A donor in a square quantum well in a strong magnetic field

A unit charge sits at the origin, and the electron is kept to −1 < z < 1 by hard walls, with no image forces. In effective atomic units the nonrelativistic electron has H = ½(p + A)² − 25 − 1/r, with A = 25(−y, x, 0), so B = 50, and the lowest Landau level is at 0. In the 3D continuum, enclose E, the second level with L_z = −3.

Bounds, including those on constants and percentages, are rounded outwards (lower ones down, upper ones up), as are the least and greatest depths. Gaps and percentages come from the printed numbers.

Binding is measured from the empty well's second level, ½π² ≈ 4.934802.

The Landau level n costs 50n. Let Vₙ(z) be the attraction's element between levels 0 and n. A unit charge at the origin has V₀ = 5·[(15 − 18ζ² + 12ζ⁴ − 8ζ⁶)g + 30ζ − 16ζ³ + 8ζ⁵]/48, with ζ = 5·|z| and g = √π exp(ζ²) erfc ζ. That peaks at (5/16)√(25π) ≤ 2.77, where (Vₙ/V₀)² = 1/16, 9/640 and 5/1024 for n = 1, 2, 3, and falls as 1/|z| − 0.08/|z|³. On n ≥ 1, a computed matrix norm gives 1/r ≤ 0.43n√B, so the attraction and E use at most 0.43/√50 + 4.9349/50 ≤ 0.16 of those levels' cost. Completing the square on them puts E between the second levels of the 1D wells V₀ and
  W = V₀ + Y/0.84,  Y = Σ Vₙχₙ over all n ≥ 1.
Freezing z gives χₙ = Vₙ/(50n), and Schur's test allows the smoothed χₙ = (50n + ½p_z²)⁻¹Vₙ, taken on the whole line. The table's Y is summed from unrounded Vₙ.
z | axial attraction | V₀ | V₁ | V₂ | frozen Y | smoothed Y
0 | ∞ | 2.77 | 0.692 | 0.33 | 0.011 | 0.0095
0.1 | 10.0 | 2.64 | 0.605 | 0.26 | 0.0082 | 0.0074
0.2 | 5.00 | 2.37 | 0.442 | 0.16 | 0.0042 | 0.0042
0.4 | 2.50 | 1.81 | 0.206 | 0.048 | 8.7e-4 | 9.8e-4
0.8 | 1.25 | 1.12 | 0.0530 | 0.0055 | 5.6e-5 | 6.4e-5

The nodes of u″ = −q²u, q² = 2(depth + ε), count the levels below ε. Take ε = 3.2 with the frozen W's greatest depth in each step, and ε = 3.37 with V₀'s least. Start from u(0) = 0, by symmetry, and carry q and u′/u unrounded.
z | greatest | q | final u′/u | least | q | final u′/u
0 to 0.18 | 2.79 | 3.46 | 4.82 | 2.42 | 3.40 | 4.84
0.18 to 0.25 | 2.44 | 3.36 | 2.99 | 2.21 | 3.34 | 3.01
0.25 to 0.31 | 2.23 | 3.30 | 1.97 | 2.04 | 3.29 | 1.99
0.31 to 0.37 | 2.05 | 3.24 | 1.19 | 1.88 | 3.24 | 1.20
0.37 to 0.42 | 1.89 | 3.19 | 0.637 | 1.75 | 3.20 | 0.648
0.42 to 0.48 | 1.77 | 3.15 | 0.0323 | 1.62 | 3.16 | 0.0403
0.48 to 0.53 | 1.63 | 3.11 | −0.454 | 1.52 | 3.13 | −0.452
0.53 to 0.59 | 1.53 | 3.08 | −1.06 | 1.41 | 3.09 | −1.06
0.59 to 0.67 | 1.42 | 3.04 | −1.98 | 1.28 | 3.05 | −1.99
0.67 to 0.76 | 1.29 | 3.00 | −3.44 | 1.16 | 3.01 | −3.47
0.76 to 1 | 1.18 | 2.96 | −14300 | 0.93 | 2.93 | 1780 (after a node)
With 0 and 1 nodes in z > 0, 3.2 ≤ E ≤ 3.37.

With fine steps, and χ₁ to χ_N smoothed and used in the trial f(z)(|0⟩ + Σχₙ|n⟩):
N | lower | upper | gap/binding | seconds
0 | 3.2819 | 3.2833 | 0.085% | 0.1
1 | 3.28188 | 3.28253 | 0.039% | 0.1
3 | 3.28188 | 3.28248 | 0.036% | 0.2
10 | 3.28188 | 3.28248 | 0.036% | 0.1
Relative gaps use the electron's binding energy at the best upper bound, 1.652322. The adiabatic approximation, which keeps V₀ alone, has its level between 3.28320 and 3.28328. So the fine steps account for a gap of at most 0.0049%, and that approximation misses between 0.043% and 0.084% of the binding.

The adiabatic state has ⟨V₀⟩ ≈ 1.66 and √⟨z²⟩ ≈ 0.523 (uncertified), and rms distance from the axis √(8/50) ≈ 0.400.

Varying B:
B | lower | upper
50 | 3.28188 | 3.28248
150 | 2.92111 | 2.92134
350 | 2.71714 | 2.71734
750 | 2.58868 | 2.58888
1500 | 2.50925 | 2.50945